Bounds on the magnetization of the Hubbard model on the stub chain at n = 1/2

Spin-½ electrons move on an infinite one-dimensional lattice with sites A, B and C in each cell. Each cell's bonds, with the far end's cell offset in brackets, are of two types:
  α (backbone): A–B, B–A(1), with t = 1
  β (stubs): A–C, with t = 0.7
Coordination numbers are 3 for A, 2 for B, and 1 for C.

  H = −Σ_bonds t T_ij + Σ_sites U d_i,

with T_ij = Σ_σ (c†_iσ c_jσ + h.c.), n_i = n_i↑ + n_i↓ and d_i = n_i↑ n_i↓. Here U = 8. There are n = 1/2 electrons per site, or 3/2 per cell. Let m be twice the total Sᶻ per site, and e(m) the lowest energy per site at that m. How large can m be in a ground state, with and without a field term −b m?

Bounds are rounded outwards (lower ones down, upper ones up), the lines' intercepts down and trial values Φ up. Percentages come from the printed numbers, and the percentage of saturation is rounded up.

Lower bounds come from Anderson's argument. In a symmetry-averaged state equivalent terms have equal means, so one cell of H − μ Σ n_i − 2bSᶻ has the same mean as any cluster operator h with the same total coefficient for each type of term. That mean is at least the lowest level of h over all particle numbers. The coefficients are optimized on the sites B0 A1 B1 C1, and then on B0 A1 B1 C1 A2 B2 C2, there with T_ij and S_i·S_j allowed on further pairs (S_i the spin at i), in 2 s a point. Sites are named by position, so B1 is site B of cell 1. Upper bounds are from matrix-product states of bond dimension up to 56. The gap between the two is given relative to the energy 0.6153 that the lowest trial state gains over uncorrelated sites, filled at random so as to minimize just the on-site terms. These have energy 0.

At m = 1/18, with sites numbered from 1 as listed, the coefficients on four sites, at μ = −0.14 and b = 0.34, round to
  h = −2(T_12 + T_23)/2 − 0.7 T_24 + 8 d_2 + 8(d_1 + d_3)/2 + 8 d_4 + 0.14 n_2 + 0.14(n_1 + n_3)/2 + 0.14 n_4 − 0.68 Sᶻ_2 − 0.68(Sᶻ_1 + Sᶻ_3)/2 − 0.68 Sᶻ_4.
With 0, 1, 2, … electrons the lowest levels are about 0.00, −1.74, −2.020, −2.021, −1.15, 2.73, 7.44, 15.44, 24.84. The proved minimum gives e ≥ [−2.0210 − 0.14 × 1.5 + 0.34 × 1/6]/3 ≥ −0.7248. A separate certificate, not shown, has less rounded coefficients, and its own minimum over all particle numbers gives −0.7244.

At m = 7/18, the coefficients on four sites, at μ = −0.45 and b = 0.45, round to
  h = −2(T_12 + T_23)/2 − 0.7 T_24 + 8 d_2 + 8(d_1 + d_3)/2 + 8 d_4 + 0.45 n_2 + 0.45(n_1 + n_3)/2 + 0.45 n_4 − 0.9 Sᶻ_2 − 0.9(Sᶻ_1 + Sᶻ_3)/2 − 0.9 Sᶻ_4.
The levels are about 0.00, −1.578, −1.579, −1.578, −0.39, 3.69, 8.48, 16.89, 26.70. The proved minimum gives e ≥ [−1.5792 − 0.45 × 1.5 + 0.45 × 7/6]/3 = −0.5764. A separate certificate with less rounded coefficients gives −0.5762.

The table's other lower bounds, including all those on 7 sites, come from separate certificates that are not shown. Unless stated otherwise, what follows uses the better lower bound in each row. Full polarization is m = 1/2. Each certificate holds at every m, as a line of slope b below e(m).
m | lower bound, 4 sites | lower bound, 7 sites | upper bound | gap | the better bound's line
0 | −0.7366 | −0.6363 | −0.6153 | 3.4% | −0.6363
1/18 | −0.7244 | −0.6360 | −0.6143 | 3.5% | −0.6367 + 0.011m
1/6 | −0.6764 | −0.6296 | −0.6079 | 3.5% | −0.6533 + 0.142m
5/18 | −0.6263 | −0.6004 | −0.5774 | 3.7% | −0.6954 + 0.342m
1/3 | −0.6012 | −0.5801 | −0.5598 | 3.3% | −0.7171 + 0.411m
7/18 | −0.5762 | −0.5572 | −0.5412 | 2.6% | −0.7182 + 0.414m
1/2 | −0.5260 | −0.5109 | −0.5000 | 1.8% | –
At full polarization any large enough b will do, so no line is listed.

Without a field, no line may lie above a trial energy at the ground state's m. Here the state with m = 0 reaches −0.6153, so m ≤ (−0.6153 + 0.6954)/0.342 ≤ 0.24. That is 48% of saturation at most. By convexity and spin reversal e(0) is the minimum, so full polarization costs at least −0.5109 + 0.6153 = 0.1044 and at most −0.5000 + 0.6363 = 0.1363 per site. To beat the state with m = 5/18, saturation needs b ≥ (−0.5109 + 0.5774)/(2/9) ≥ 0.299.

In a field, m minimizes e − bm. A line a + sm and a trial value Φ of e − bm then require a + (s − b)m ≤ Φ.
  At b = 0.08 the state with m = 1/6 reaches −0.6212, so m ≤ (−0.6212 + 0.6954)/(0.342 − 0.08) ≤ 0.29.
  At b = 0.16 the state with m = 1/6 reaches −0.6345, so m ≤ (−0.6345 + 0.7171)/(0.411 − 0.16) ≤ 0.33.
  At b = 0.24 the state with m = 1/6 reaches −0.6479, so m ≥ (−0.6479 + 0.6367)/(0.011 − 0.24) ≥ 0.04 and m ≤ (−0.6479 + 0.7182)/(0.414 − 0.24) ≤ 0.41.
  At b = 0.34 the state with m = 7/18 reaches −0.6734, so m ≥ (−0.6734 + 0.6367)/(0.011 − 0.34) ≥ 0.11.

Convexity also brackets the field that holds a given m between chords (lower limits under 0.01 are left out):
  m = 1/18: b ≤ (−0.6079 + 0.6360)/(1/9) ≤ 0.26
  m = 1/6: b ≤ (−0.5000 + 0.6296)/(1/3) ≤ 0.39
  m = 5/18: b ≥ (−0.6004 + 0.6079)/(1/9) ≥ 0.06 and b ≤ (−0.5000 + 0.6004)/(2/9) ≤ 0.46
  m = 1/3: b ≥ (−0.5801 + 0.6079)/(1/6) ≥ 0.16 and b ≤ (−0.5000 + 0.5801)/(1/6) ≤ 0.49
  m = 7/18: b ≥ (−0.5572 + 0.6079)/(2/9) ≥ 0.22 and b ≤ (−0.5000 + 0.5572)/(1/9) ≤ 0.52